The best order of 7 unequal ions in a linear harmonic trap

7 classical particles move on the x axis: 2 of kind A (charge q = 1, trap energy x²), 4 of kind B (charge q = 3, trap energy 2x²) and 1 of kind C (charge q = 4, trap energy 1.5x²). A pair at distance r adds qq′/r. Find the order in the ground state, and enclose its energy E₀.

Bounds, including the cost of other orders, are rounded outwards (lower ones down, upper ones up), and the closest rival's energy down and its slack up. Percentages come from the printed bounds.

Clusters first. Write each trap energy as kx²/2. The k total 23, so Lagrange's identity bounds the trap energy below by Σ_pairs kk′r²/46, and each pair can be minimized alone.
pair | number | energy | best r | minimum
AA | 1 | (2/23)r² + 1/r | 1.792 | 0.8373
AB | 8 | (4/23)r² + 3/r | 2.051 | 2.1943
AC | 2 | (3/23)r² + 4/r | 2.484 | 2.4151
BB | 6 | (8/23)r² + 9/r | 2.348 | 5.7507
BC | 4 | (6/23)r² + 12/r | 2.844 | 6.3294
So E₀ ≥ 83.04. The sum of a triple's three such pair energies has the minimum (certified as below) AAB 5.710 (×4), AAC 6.065 (×1), BAB 10.898 (×12), BAC 11.506 (×8), BBB 19.248 (×4), BBC 20.014 (×6). Each pair lies in 5 triples, and dividing the total by 5 gives E₀ ≥ 89.76. The 35 clusters of 4, divided by 10, give 95.46. The 21 clusters of 5, divided by 10, give 100.12.

In a fixed order each pair energy is convex in x′ − x, so it lies above its tangent at trial positions, a constant force qq′/r². The particles then decouple. With G the net force on one from the others, minimizing kx²/2 − Gx gives E ≥ E_trial − Σ (kx − G)²/(2k) for that whole order. Take BBABABC at −2.531, −1.374, −0.636, 0.061, 0.765, 1.527, 3.003. For each later particle, a row gives the distance, the pair energy and the force on that particle.
B₁ | 1.157, 7.778738, 6.7232 | 1.895, 1.583113, 0.8354 | 2.592, 3.472222, 1.3396 | 3.296, 0.910194, 0.2762 | 4.058, 2.217841, 0.5465 | 5.534, 2.168413, 0.3918
B₂ | 0.738, 4.065041, 5.5082 | 1.435, 6.271777, 4.3706 | 2.139, 1.402525, 0.6557 | 2.901, 3.102378, 1.0694 | 4.377, 2.741604, 0.6264
A₃ | 0.697, 4.304161, 6.1753 | 1.401, 0.713776, 0.5095 | 2.163, 1.386963, 0.6412 | 3.639, 1.099203, 0.3021
B₄ | 0.704, 4.261364, 6.0531 | 1.466, 6.139154, 4.1877 | 2.942, 4.078858, 1.3864
A₅ | 0.762, 3.937008, 5.1667 | 2.238, 1.78731, 0.7986
B₆ | 1.476, 8.130081, 5.5082
particle | G | kx | slack
B₁ | −10.1127 | −10.124 | 1.6×10⁻⁵
B₂ | −5.5071 | −5.496 | 1.5×10⁻⁵
A₃ | −1.2845 | −1.272 | 3.9×10⁻⁵
B₄ | 0.2583 | 0.244 | 2.6×10⁻⁵
A₅ | 1.5292 | 1.53 | 1.6×10⁻⁷
B₆ | 6.1033 | 6.108 | 2.8×10⁻⁶
C₇ | 9.0135 | 9.009 | 3.4×10⁻⁶
The rows' pair energies sum to 18.130521 + 17.583325 + 7.504103 + 14.479376 + 5.724318 + 8.130081, and the trap adds 35.775309. The minimum for BBABABC is therefore in [107.32693, 107.32704].

trial for BBABABC | lower | upper | gap/E₀
equal spacing 0.9 from −2.6, matched to the equilibrium | 52 | 113 | 57%
equilibrium rounded to 0.1 | 105.8 | 107.5 | 1.6%
equilibrium rounded to 0.01 | 107.304 | 107.329 | 0.023%
equilibrium rounded to 0.001 | 107.32693 | 107.32704 | 0.00010%
Measured from the final upper bound, the cluster bounds leave 23%, 16%, 11% and 6.7%.

The closest rival, BBAABBC, taken at −2.52, −1.37, −0.65, −0.19, 0.5, 1.54, 3.02, has the unbalanced forces −0.06, 0.085, 0.028, 0.121, −0.081, −0.081, 0.007, so it can't go below its energy less its slack, 107.3602 − 0.0069 = 107.3533. Certifying all 54 orders (up to reflection) at their equilibria, in interval arithmetic, took 0.1 s. The table has the lowest 14 and the highest two.
rank | order | spacings | E, at least
1 | BBABABC | 1.16, 0.74, 0.70, 0.70, 0.76, 1.48 | 107.32702
2 | BBAABBC | 1.15, 0.72, 0.46, 0.69, 1.04, 1.48 | 107.3596
3 | BBBAABC | 1.16, 1.01, 0.68, 0.47, 0.74, 1.47 | 107.3746
4 | BABABBC | 0.87, 0.73, 0.71, 0.70, 1.04, 1.48 | 107.782
5 | BBBABAC | 1.16, 1.01, 0.70, 0.72, 0.77, 1.16 | 107.794
6 | BBABBAC | 1.16, 0.74, 0.70, 0.99, 0.77, 1.16 | 107.871
7 | BABBABC | 0.87, 0.73, 0.98, 0.71, 0.76, 1.48 | 107.874
8 | BAABBBC | 0.85, 0.49, 0.69, 0.98, 1.05, 1.48 | 108.250
9 | BBBBAAC | 1.16, 1.02, 0.98, 0.70, 0.52, 1.13 | 108.266
10 | BABBBAC | 0.87, 0.73, 0.98, 1.00, 0.77, 1.16 | 108.43
11 | ABBABBC | 0.86, 1.05, 0.71, 0.71, 1.04, 1.48 | 108.99
12 | ABBBABC | 0.86, 1.05, 0.98, 0.71, 0.76, 1.48 | 109.10
13 | ABABBBC | 0.85, 0.77, 0.70, 0.98, 1.05, 1.48 | 109.34
14 | ABBBBAC | 0.85, 1.05, 0.99, 1.00, 0.77, 1.16 | 109.67
53 | AABBCBB | 0.59, 0.73, 0.98, 1.07, 1.09, 1.14 | 117.97
54 | ABBCBBA | 0.84, 1.03, 1.07, 1.07, 1.03, 0.84 | 118.79
The first equilibrium's energy is at most 107.32703. So 107.32702 ≤ E₀ ≤ 107.32703, and the ground state is BBABABC. Any inequivalent order costs at least 0.032 more, about 0.030% of E₀.